Anticommuting sets for the Majorana–Hubbard model on a graph of six sites and ten bonds

The γᵢ are Hermitian, with γᵢγⱼ + γⱼγᵢ = 2δᵢⱼ, and act on 8 states, of both fermion parities. A string is a Hermitian product such as iγ₁γ₂, and squares to 1. Enclose the lowest eigenvalue E₀ of
  (a) H = iγ₁γ₂ + iγ₂γ₃ + iγ₂γ₄ + iγ₂γ₅ + 2iγ₃γ₄ + 2iγ₃γ₅ − 2iγ₃γ₆ + 2iγ₄γ₅ − 2iγ₄γ₆ − 2iγ₅γ₆ + 3γ₁γ₂γ₃γ₅ + γ₂γ₃γ₄γ₅
  (b) H = −iγ₁γ₂ − iγ₂γ₃ − iγ₂γ₄ − iγ₂γ₅ − iγ₃γ₄ − iγ₃γ₅ − iγ₃γ₆ − iγ₄γ₅ − iγ₄γ₆ − iγ₅γ₆ + γ₁γ₂γ₃γ₄ + γ₁γ₂γ₃γ₆

Bounds are rounded outwards (lower ones down, upper ones up). Percentages come from the rounded numbers as printed.

(a) Giving each term its own lowest eigenvalue, E₀ ≥ −20. These terms anticommute:
  iγ₁γ₂ with iγ₂γ₃, iγ₂γ₄, iγ₂γ₅, γ₂γ₃γ₄γ₅
  iγ₂γ₃ with iγ₂γ₄, iγ₂γ₅, iγ₃γ₄, iγ₃γ₅, iγ₃γ₆
  iγ₂γ₄ with iγ₂γ₅, iγ₃γ₄, iγ₄γ₅, iγ₄γ₆, γ₁γ₂γ₃γ₅
  iγ₂γ₅ with iγ₃γ₅, iγ₄γ₅, iγ₅γ₆
  iγ₃γ₄ with iγ₃γ₅, iγ₃γ₆, iγ₄γ₅, iγ₄γ₆, γ₁γ₂γ₃γ₅
  iγ₃γ₅ with iγ₃γ₆, iγ₄γ₅, iγ₅γ₆
  iγ₃γ₆ with iγ₄γ₆, iγ₅γ₆, γ₁γ₂γ₃γ₅, γ₂γ₃γ₄γ₅
  iγ₄γ₅ with iγ₄γ₆, iγ₅γ₆, γ₁γ₂γ₃γ₅
  iγ₄γ₆ with iγ₅γ₆, γ₂γ₃γ₄γ₅
  iγ₅γ₆ with γ₁γ₂γ₃γ₅, γ₂γ₃γ₄γ₅
  γ₁γ₂γ₃γ₅ with γ₂γ₃γ₄γ₅
A sum Σ aP of mutually anticommuting strings squares to Σ a², so it is at least −√(Σ a²). Splitting the terms into such groups,
  iγ₂γ₃ + iγ₂γ₅ + 2iγ₃γ₅ ≥ −√(1 + 1 + 4) = −√6
  iγ₂γ₄ + 2iγ₃γ₄ + 3γ₁γ₂γ₃γ₅ + 2iγ₄γ₅ ≥ −√(1 + 4 + 9 + 4) = −3√2
  γ₂γ₃γ₄γ₅ − 2iγ₃γ₆ − 2iγ₄γ₆ − 2iγ₅γ₆ ≥ −√(1 + 4 + 4 + 4) = −√13
  iγ₁γ₂ ≥ −1
and E₀ ≥ −1 − 3√2 − √6 − √13 ≥ −11.2977.

Putting a = ⟨P⟩ gives Σ⟨P⟩² ≤ 1 on any such set. These inequalities can be added with weights, even where the sets overlap. The weighted sets
  2 × {iγ₁γ₂, iγ₂γ₃, iγ₂γ₄, iγ₂γ₅}
  5 × {iγ₂γ₄, iγ₃γ₄, iγ₄γ₅, γ₁γ₂γ₃γ₅}
  2 × {iγ₂γ₃, iγ₃γ₄, iγ₃γ₅, iγ₃γ₆}
  2 × {iγ₂γ₅, iγ₃γ₅, iγ₄γ₅, iγ₅γ₆}
  4 × {iγ₃γ₆, iγ₄γ₆, iγ₅γ₆, γ₂γ₃γ₄γ₅}
  1 × {iγ₃γ₆, iγ₅γ₆, γ₁γ₂γ₃γ₅, γ₂γ₃γ₄γ₅}
add up to 2⟨iγ₁γ₂⟩² + 4⟨iγ₂γ₃⟩² + 7⟨iγ₂γ₄⟩² + 4⟨iγ₂γ₅⟩² + 7⟨iγ₃γ₄⟩² + 4⟨iγ₃γ₅⟩² + 7⟨iγ₃γ₆⟩² + 7⟨iγ₄γ₅⟩² + 4⟨iγ₄γ₆⟩² + 7⟨iγ₅γ₆⟩² + 6⟨γ₁γ₂γ₃γ₅⟩² + 5⟨γ₂γ₃γ₄γ₅⟩² ≤ 16. By Cauchy–Schwarz, with each squared coupling divided by its coefficient in that sum,
  ⟨H⟩² ≤ 16·(1/2 + 1/4 + 1/7 + 1/4 + 4/7 + 4/4 + 4/7 + 4/7 + 4/4 + 4/7 + 9/6 + 1/5) = 3992/35,
so E₀ ≥ −10.6798.

For an upper bound, start from the state with iγ₁γ₂ = iγ₃γ₅ = −1, iγ₄γ₆ = 1. With c = cos θ and s = sin θ, U = exp(iθG/2) has U†PU = cP + i·sPG if P anticommutes with G. Apply U in turn for
  G = iγ₂γ₅, c₁ = 24/25, s₁ = 7/25
  G = iγ₂γ₃, c₂ = 24/25, s₂ = −7/25
Only products of the fixed strings have nonzero means in the starting state, so ⟨iγ₁γ₂⟩ = ⟨iγ₃γ₅⟩ = −c₁c₂ = −576/625, ⟨iγ₂γ₃⟩ = −s₁ = −7/25, ⟨iγ₂γ₄⟩ = ⟨iγ₃γ₄⟩ = ⟨iγ₃γ₆⟩ = ⟨iγ₄γ₅⟩ = ⟨iγ₅γ₆⟩ = ⟨γ₂γ₃γ₄γ₅⟩ = 0, ⟨iγ₂γ₅⟩ = c₁s₂ = −168/625, ⟨iγ₄γ₆⟩ = 1, ⟨γ₁γ₂γ₃γ₅⟩ = −1. This gives ⟨H⟩ = −576/625 − 7/25 − 168/625 + 2·(−576/625) − 2 + 3·(−1) = −8.3136.

Hence −10.6798 ≤ E₀ ≤ −8.3136, a gap of 28% of the trial energy's depth below the spectrum's mean (at 0). Numerically (uncertified) E₀ ≈ −8.5656, so the lower bound has 89% of the slack. In the numerical ground state the sets have Σ⟨P⟩² ≈ 1.00, 1.00, 0.79, 0.79, 1.00, 1.00. Equality in the bound would need, among other things, ⟨iγ₃γ₆⟩ ≈ 0.43, ⟨iγ₅γ₆⟩ ≈ 0.43 and ⟨iγ₃γ₄⟩ ≈ −0.43, where that state has 0.002, 0.002 and −0.17.

(b) Term by term, E₀ ≥ −12. These terms anticommute:
  iγ₁γ₂ with iγ₂γ₃, iγ₂γ₄, iγ₂γ₅
  iγ₂γ₃ with iγ₂γ₄, iγ₂γ₅, iγ₃γ₄, iγ₃γ₅, iγ₃γ₆
  iγ₂γ₄ with iγ₂γ₅, iγ₃γ₄, iγ₄γ₅, iγ₄γ₆, γ₁γ₂γ₃γ₆
  iγ₂γ₅ with iγ₃γ₅, iγ₄γ₅, iγ₅γ₆, γ₁γ₂γ₃γ₄, γ₁γ₂γ₃γ₆
  iγ₃γ₄ with iγ₃γ₅, iγ₃γ₆, iγ₄γ₅, iγ₄γ₆, γ₁γ₂γ₃γ₆
  iγ₃γ₅ with iγ₃γ₆, iγ₄γ₅, iγ₅γ₆, γ₁γ₂γ₃γ₄, γ₁γ₂γ₃γ₆
  iγ₃γ₆ with iγ₄γ₆, iγ₅γ₆, γ₁γ₂γ₃γ₄
  iγ₄γ₅ with iγ₄γ₆, iγ₅γ₆, γ₁γ₂γ₃γ₄
  iγ₄γ₆ with iγ₅γ₆, γ₁γ₂γ₃γ₄, γ₁γ₂γ₃γ₆
  iγ₅γ₆ with γ₁γ₂γ₃γ₆
  γ₁γ₂γ₃γ₄ with γ₁γ₂γ₃γ₆
Grouping the terms,
  −iγ₁γ₂ − iγ₂γ₃ ≥ −√(1 + 1) = −√2
  −iγ₂γ₄ − iγ₃γ₄ − iγ₄γ₅ − iγ₄γ₆ ≥ −√(1 + 1 + 1 + 1) = −2
  γ₁γ₂γ₃γ₄ − iγ₂γ₅ − iγ₃γ₅ + γ₁γ₂γ₃γ₆ ≥ −√(1 + 1 + 1 + 1) = −2
  −iγ₃γ₆ − iγ₅γ₆ ≥ −√(1 + 1) = −√2
and E₀ ≥ −4 − 2√2 ≥ −6.8285.

The weighted sets
  5 × {iγ₁γ₂, iγ₂γ₃, iγ₂γ₄, iγ₂γ₅}
  6 × {iγ₂γ₅, iγ₃γ₅, iγ₄γ₅, γ₁γ₂γ₃γ₄}
  3 × {iγ₂γ₃, iγ₃γ₄, iγ₃γ₅, iγ₃γ₆}
  4 × {iγ₂γ₄, iγ₃γ₄, iγ₄γ₆, γ₁γ₂γ₃γ₆}
  2 × {iγ₂γ₅, iγ₃γ₅, iγ₅γ₆, γ₁γ₂γ₃γ₆}
  4 × {iγ₃γ₆, iγ₄γ₆, iγ₅γ₆}
add up to 5⟨iγ₁γ₂⟩² + 8⟨iγ₂γ₃⟩² + 9⟨iγ₂γ₄⟩² + 13⟨iγ₂γ₅⟩² + 7⟨iγ₃γ₄⟩² + 11⟨iγ₃γ₅⟩² + 7⟨iγ₃γ₆⟩² + 6⟨iγ₄γ₅⟩² + 8⟨iγ₄γ₆⟩² + 6⟨iγ₅γ₆⟩² + 6⟨γ₁γ₂γ₃γ₄⟩² + 6⟨γ₁γ₂γ₃γ₆⟩² ≤ 24. By Cauchy–Schwarz,
  ⟨H⟩² ≤ 24·(1/5 + 1/8 + 1/9 + 1/13 + 1/7 + 1/11 + 1/7 + 1/6 + 1/8 + 1/6 + 1/6 + 1/6) = 605882/15015,
so E₀ ≥ −6.3524.

For an upper bound, start from the state with iγ₁γ₂ = iγ₃γ₄ = iγ₅γ₆ = 1. Apply U in turn for
  G = iγ₄γ₆, c₁ = 21/29, s₁ = 20/29
  G = iγ₂γ₆, c₂ = 12/13, s₂ = 5/13
Then ⟨iγ₁γ₂⟩ = c₂ = 12/13, ⟨iγ₂γ₃⟩ = s₁s₂ = 100/377, ⟨iγ₂γ₄⟩ = ⟨iγ₃γ₅⟩ = ⟨iγ₄γ₆⟩ = 0, ⟨iγ₂γ₅⟩ = c₁s₂ = 105/377, ⟨iγ₃γ₄⟩ = c₁ = 21/29, ⟨iγ₃γ₆⟩ = s₁c₂ = 240/377, ⟨iγ₄γ₅⟩ = s₁ = 20/29, ⟨iγ₅γ₆⟩ = c₁c₂ = 252/377, ⟨γ₁γ₂γ₃γ₄⟩ = −c₁c₂ = −252/377, ⟨γ₁γ₂γ₃γ₆⟩ = −s₁ = −20/29. This gives ⟨H⟩ = −12/13 − 100/377 − 105/377 − 21/29 − 240/377 − 20/29 − 252/377 − 252/377 − 20/29 = −2090/377 ≤ −5.5437.

Hence −6.3524 ≤ E₀ ≤ −5.5437, a gap of 15% of the trial energy's depth below the spectrum's mean (at 0). Numerically E₀ ≈ −5.6200, so the lower bound has 91% of the slack. In the ground state the sets have Σ⟨P⟩² ≈ 0.99, 0.99, 0.97, 0.99, 0.99, 0.86. Equality in the bound would need, among other things, ⟨iγ₄γ₆⟩ ≈ 0.47, ⟨iγ₃γ₅⟩ ≈ 0.34 and ⟨iγ₂γ₄⟩ ≈ 0.42, where that state has −0.02, −0.04 and 0.19.